A local energy with a node for a sextic potential in five dimensions

(a) A particle in five dimensions has H = −∇² + V with V = 2r⁶ − r⁴ + r²/2 (ħ²/2m = 1). E₀ < E₁ < … are its levels among radial states. Bound the excited level E₁.
(b) E₀ < E₁ < … are its levels with angular momentum ℓ = 1. The rest is as in (a).

Bounds are rounded outwards (lower ones down, upper ones up). Gaps and percentages come from the rounded numbers as printed.

(a) Here ∇²ψ = ψ″ + 4ψ′/r, with weight r⁴.

Let ξ = P exp(−∫W dr) have one node. States that vanish at ξ's node form a subspace of codimension one, on which Barta's argument works on each side, so E₁ ≥ inf U with U = Hξ/ξ = V + div W − W² + (2WP′ − ∇²P)/P and div W = W′ + 4W/r. W is chosen to cancel the pole, and primes mean d/dr.

Take P = r² − 1 and W = 5r/2. Then
  2WP′ − ∇²P = 10r² − 10 = 10(r² − 1)
  V + div W − W² = 2r⁶ − r⁴ − 23r²/4 + 25/2
  U = 2r⁶ − r⁴ − 23r²/4 + 45/2
  U − 52/3 = 2r⁶ − r⁴ − 23r²/4 + 31/6 = 2r²(r² − 1)² + 3(r² − 31/24)² + 31/192 ≥ 0
so E₁ ≥ 52/3 > 17.33.

Take P = r² − 5/6 and W = 13r³/15 + 41r/18. Then
  2WP′ − ∇²P = 52r⁴/15 + 82r²/9 − 10 = (52r²/15 + 12)(r² − 5/6)
  V + div W − W² = 281r⁶/225 − 668r⁴/135 + 2233r²/1620 + 205/18
  U = 281r⁶/225 − 668r⁴/135 + 7849r²/1620 + 421/18
  U − 93/4 = (281/225)r²(r² − 2)² + (32/675)(r² − 5/3)² + 61r²/8100 + 7/972 ≥ 0
so E₁ ≥ 93/4 = 23.25.

Upper bound. The eigenvalues of H on any two-dimensional subspace, its Ritz values, lie above E₀ and E₁ in turn. Take φ = √r·e^(−2r²) and the orthogonal χ = (r² − 3/4)φ. Matrix elements are taken as (g, Hh) = ∫(g′h′ + Vgh). Averaging over the normalized φ², ⟨rⁿ⁺²⟩/⟨rⁿ⟩ = (n + 6)/8, so ⟨1/r²⟩ = 2, ⟨r²⟩ = 3/4, ⟨r⁴⟩ = 3/4, ⟨r⁶⟩ = 15/16, ⟨r⁸⟩ = 45/32 and ⟨r¹⁰⟩ = 315/128. Then
  (φ, Hφ) = ⟨2r⁶ − r⁴ + 33r²/2 − 4 + 1/(4r²)⟩ = 15/8 − 3/4 + 99/8 − 4 + 1/2 = 10
  (φ, Hχ) = ⟨2r⁸ − 5r⁶/2 + 69r⁴/4 − 195r²/8 + 17/4 − 3/(16r²)⟩ = 45/16 − 75/32 + 207/16 − 585/32 + 17/4 − 3/8 = −1
  (χ, Hχ) = ⟨2r¹⁰ − 4r⁸ + 153r⁶/8 − 725r⁴/16 + 1073r²/32 − 33/8 + 9/(64r²)⟩ = 315/64 − 45/8 + 2295/128 − 2175/64 + 3219/128 − 33/8 + 9/32 = 291/64
  ‖χ‖² = ⟨r⁴ − 3r²/2 + 9/16⟩ = 3/4 − 9/8 + 9/16 = 3/16
The Ritz values solve (E − 10)(E − 97/4) = 16/3, so E₀ ≤ 137/8 − √((57/8)² + 16/3) < 9.64 and E₁ ≤ 137/8 + √((57/8)² + 16/3) < 24.62.

So 23.25 ≤ E₁ ≤ 24.62, a gap of 9.4% of the spacing E₁ − E₀ (14.6). Numerically (uncertified) E₁ ≈ 24.073. On the same scale the lower bounds 17.33 and 23.25 miss it by 46% and 5.6%, and the upper by 3.7%.

(b) Writing ψ = rYf(r), with Y a spherical harmonic, makes f a radial function in 7 dimensions, with ∇²f = f″ + 6f′/r and weight r⁶.

States that vanish at ξ's node form a subspace of codimension one, on which Barta's argument works on each side, so E₁ ≥ inf U with U = Hξ/ξ = V + div W − W² + (2WP′ − ∇²P)/P and div W = W′ + 6W/r.

Take P = r² − 1 and W = 7r/2. Then
  2WP′ − ∇²P = 14r² − 14 = 14(r² − 1)
  V + div W − W² = 2r⁶ − r⁴ − 47r²/4 + 49/2
  U = 2r⁶ − r⁴ − 47r²/4 + 77/2
  U − 101/4 = 2r⁶ − r⁴ − 47r²/4 + 53/4 = 2r²(r² − 3/2)² + 5(r² − 13/8)² + 3/64 ≥ 0
so E₁ ≥ 101/4 = 25.25.

Take P = r² − 21/20 and W = 4r³/5 + 187r/75. Then
  2WP′ − ∇²P = 16r⁴/5 + 748r²/75 − 14 = (16r²/5 + 40/3)(r² − 21/20)
  V + div W − W² = 34r⁶/25 − 1871r⁴/375 + 16687r²/11250 + 1309/75
  U = 34r⁶/25 − 1871r⁴/375 + 52687r²/11250 + 2309/75
  U − 2309/75 = 34r⁶/25 − 1871r⁴/375 + 52687r²/11250 = (34/25)r²(r² − 1871/1020)² + 3283r²/30600 ≥ 0
so E₁ ≥ 2309/75 > 30.78.

Upper bound. Take φ = √r·e^(−9r²/4) and the orthogonal χ = (r² − 8/9)φ. Averaging over the normalized φ², ⟨rⁿ⁺²⟩/⟨rⁿ⟩ = (n + 8)/9, so ⟨1/r²⟩ = 3/2, ⟨r²⟩ = 8/9, ⟨r⁴⟩ = 80/81, ⟨r⁶⟩ = 320/243, ⟨r⁸⟩ = 4480/2187 and ⟨r¹⁰⟩ = 71680/19683. Then
  (φ, Hφ) = ⟨2r⁶ − r⁴ + 83r²/4 − 9/2 + 1/(4r²)⟩ = 640/243 − 80/81 + 166/9 − 9/2 + 3/8 = 31037/1944
  (φ, Hχ) = ⟨2r⁸ − 25r⁶/9 + 779r⁴/36 − 575r²/18 + 21/4 − 2/(9r²)⟩ = 8960/2187 − 8000/2187 + 15580/729 − 2300/81 + 21/4 − 1/3 = −1621/972
  (χ, Hχ) = ⟨2r¹⁰ − 41r⁸/9 + 7811r⁶/324 − 9749r⁴/162 + 15113r²/324 − 52/9 + 16/(81r²)⟩ = 143360/19683 − 183680/19683 + 624880/19683 − 389960/6561 + 30226/729 − 52/9 + 8/27 = 122890/19683
  ‖χ‖² = ⟨r⁴ − 16r²/9 + 64/81⟩ = 80/81 − 128/81 + 64/81 = 16/81
The Ritz values solve (E − 31037/1944)(E − 61445/1944) = 2627641/186624, so E₀ ≤ 46241/1944 − √((1267/162)² + 2627641/186624) < 15.12 and E₁ ≤ 46241/1944 + √((1267/162)² + 2627641/186624) < 32.47.

So 30.78 ≤ E₁ ≤ 32.47, a gap of 10% of the spacing E₁ − E₀ (16.8). Numerically (uncertified) E₁ ≈ 31.855. On the same scale the lower bounds 25.25 and 30.78 miss it by 39% and 6.4%, and the upper by 3.7%.